Bounds on the magnetization curve of the spin-1 Heisenberg antiferromagnet on a modulated checkerboard lattice, J = (1/2, 1/3, 1/2, 1)

Spins 1 sit on an infinite checkerboard lattice with a periodic pattern of couplings. Its 2D cell has four sites (A1 to A4), and A4(1,0) is A4 shifted by (1,0) cells. Each cell's twelve bonds form four symmetry classes:
class 1, J₁ = 1/2: A1–A4, A1–A4(1,0), A2–A3, A2–A3(1,0) (making chains)
class 2, J₂ = 1/3: A1–A3, A2–A4(1,−1) (making dimers)
class 3, J₃ = 1/2: A1–A3(1,1), A2–A4 (making dimers)
class 4, J₄ = 1: A1–A2, A1–A2(0,1), A3–A4, A3–A4(0,−1) (making chains)
H = Σ J Sᵢ·Sⱼ − h Σ Sᶻᵢ counts each bond once, with ħ = 1. Bound the ground-state energy per site e at every h ≥ 0, and the field h* at which all spins become polarized.

Decimal bounds and ranges are rounded outwards (lower ends down, upper ends up). Gaps and the trial energy's size come from the rounded bounds.

Let c₁, c₂, c₃, c₄ be the mean of ⟨S·S⟩ over each class, and m that of ⟨Sᶻ⟩. Then e = (1/2)c₁ + (1/6)c₂ + (1/4)c₃ + c₄ − hm. A piece with total spin T has Tᶻ ≤ T, so any rising line under its levels, plotted against T, is an operator inequality in Tᶻ. Averaged over the piece's symmetry copies, it holds for these means in any state. S₁, S₂, … are a piece's spins as listed, and a sum of spins shares its letter with its quantum number.

The bond A1–A4 has levels −2, −1, 1 at T = 0, 1, 2, so c₁ ≥ max[−2, 2m − 2, 4m − 3].
The bond A1–A3 likewise gives c₂ ≥ max[−2, 2m − 2, 4m − 3].
The bond A1–A3(1,1) likewise gives c₃ ≥ max[−2, 2m − 2, 4m − 3].
The bond A1–A2 likewise gives c₄ ≥ max[−2, 2m − 2, 4m − 3].
(a) On the tetrahedron {A1, A2, A3, A4}, T = S₁+S₂+S₃+S₄ gives S₁·S₂ + S₁·S₃ + S₁·S₄ + S₂·S₃ + S₂·S₄ + S₃·S₄ = (1/2)T(T+1) − 4. Its lowest level for each T is −4, −3, −1, 2, 6 at T = 0, 1, 2, 3, 4, and Tᶻ averages to 4m. So
  2c₁ + c₂ + c₃ + 2c₄ ≥ max[−4, 4m − 4, 8m − 5, 12m − 7, 16m − 10].
(b) On the two-arm star {A1, A2, A2(0,1)}, K = S₂+S₃ and T = S₁+K give S₁·K = (1/2)T(T+1) − (1/2)K(K+1) − 1. Its lowest level for each T is −2, −3, −1, 2 at T = 0, 1, 2, 3, and Tᶻ averages to 3m. So
  2c₄ ≥ max[−3, 6m − 5, 9m − 7].

Minimizing e under these, with c₁ ≤ 1, c₂ ≤ 1, c₃ ≤ 1, c₄ ≤ 1 and |m| ≤ 1, gives a broken line:
h | optimal c₁, c₂, c₃, c₄ | optimal m | e ≥
0 to 1 | 0, 1, −2, −3/2 | 0 | −11/6
1 to 3 | 1/4, 1, −3/2, −3/2 | 1/4 | −19/12 − (1/4)h
3 to 5 | 1/2, 1, −1, −1 | 1/2 | −5/6 − (1/2)h
5 to 6 | 1/2, 1, 0, 0 | 3/4 | 5/12 − (3/4)h
above 6 | 1, 1, 1, 1 | 1 | 23/12 − h
As e is concave in h, and its slope is at least −1, only the corners need proof, each by a positive combination of the inequalities:
  h = 0: e = (1/12)(−c₂) + (1/4)(2c₁ + c₂ + c₃ + 2c₄) + (1/2)c₄ ≥ −1/12 − 1 − 3/4 = −11/6
  h = 1: e = (1/12)(−c₂) + (1/4)(2c₁ + c₂ + c₃ + 2c₄ − 4m) + (1/2)c₄ ≥ −1/12 − 1 − 3/4 = −11/6
  h = 3: e = (1/12)(−c₂) + (1/2)(c₄ − 2m) + (1/4)(2c₁ + c₂ + c₃ + 2c₄ − 8m) ≥ −1/12 − 1 − 5/4 = −7/3
  h = 5: e = (1/12)(−c₂) + (1/2)(c₄ − 4m) + (1/4)(2c₁ + c₂ + c₃ + 2c₄ − 12m) ≥ −1/12 − 3/2 − 7/4 = −10/3
  h = 6: e = (1/12)(−c₂) + (1/2)(c₄ − 4m) + (1/4)(2c₁ + c₂ + c₃ + 2c₄ − 16m) ≥ −1/12 − 3/2 − 5/2 = −49/12

Trial states give upper bounds. In the cone state the spins have azimuth 0° at A1, 180° at A2, 0° at A3, 180° at A4 in every cell, and one polar angle θ. So e ≤ −(13/12) sin²θ + (23/12) cos²θ − h cos θ, which is least at cos θ = (1/6)h, up to 1.
State 1 has A1 and A3 down and the rest up: c₁ = −1, c₂ = 1, c₃ = 1, c₄ = −1 and m = 0, so e ≤ −13/12.
State 2 has all spins up: c₁ = 1, c₂ = 1, c₃ = 1, c₄ = 1 and m = 1, so e ≤ 23/12 − h.

The pieces are added one at a time below. Gaps are relative to 1.083, the size of the trial energy at h = 0. The last column is what the inequalities allow once e is at most the trial energy, before that is rounded.
h | e ≥ from bonds | with (a) | with (b) | e ≤ | gap | m over its saturated value
0 | −3.834 | −2.084 | −1.834 | −1.083 (state 1) | 69% | ≤ 0.42
1 | −3.834 | −2.084 | −1.834 | −1.166 (cone) | 62% | ≤ 0.55
2 | −3.834 | −2.084 | −2.084 | −1.416 (cone) | 62% | ≤ 0.64
3 | −3.834 | −2.334 | −2.334 | −1.833 (cone) | 46% | ≤ 0.75
4 | −3.917 | −2.834 | −2.834 | −2.416 (cone) | 39% | 0.19 to 0.84
5 | −4.417 | −3.334 | −3.334 | −3.166 (cone) | 16% | 0.41 to 0.92

Above h = 6 the lower bound equals the polarized state's energy, so h* ≤ 6. The cone is lower than that state up to h = 6. So h* = 6 exactly.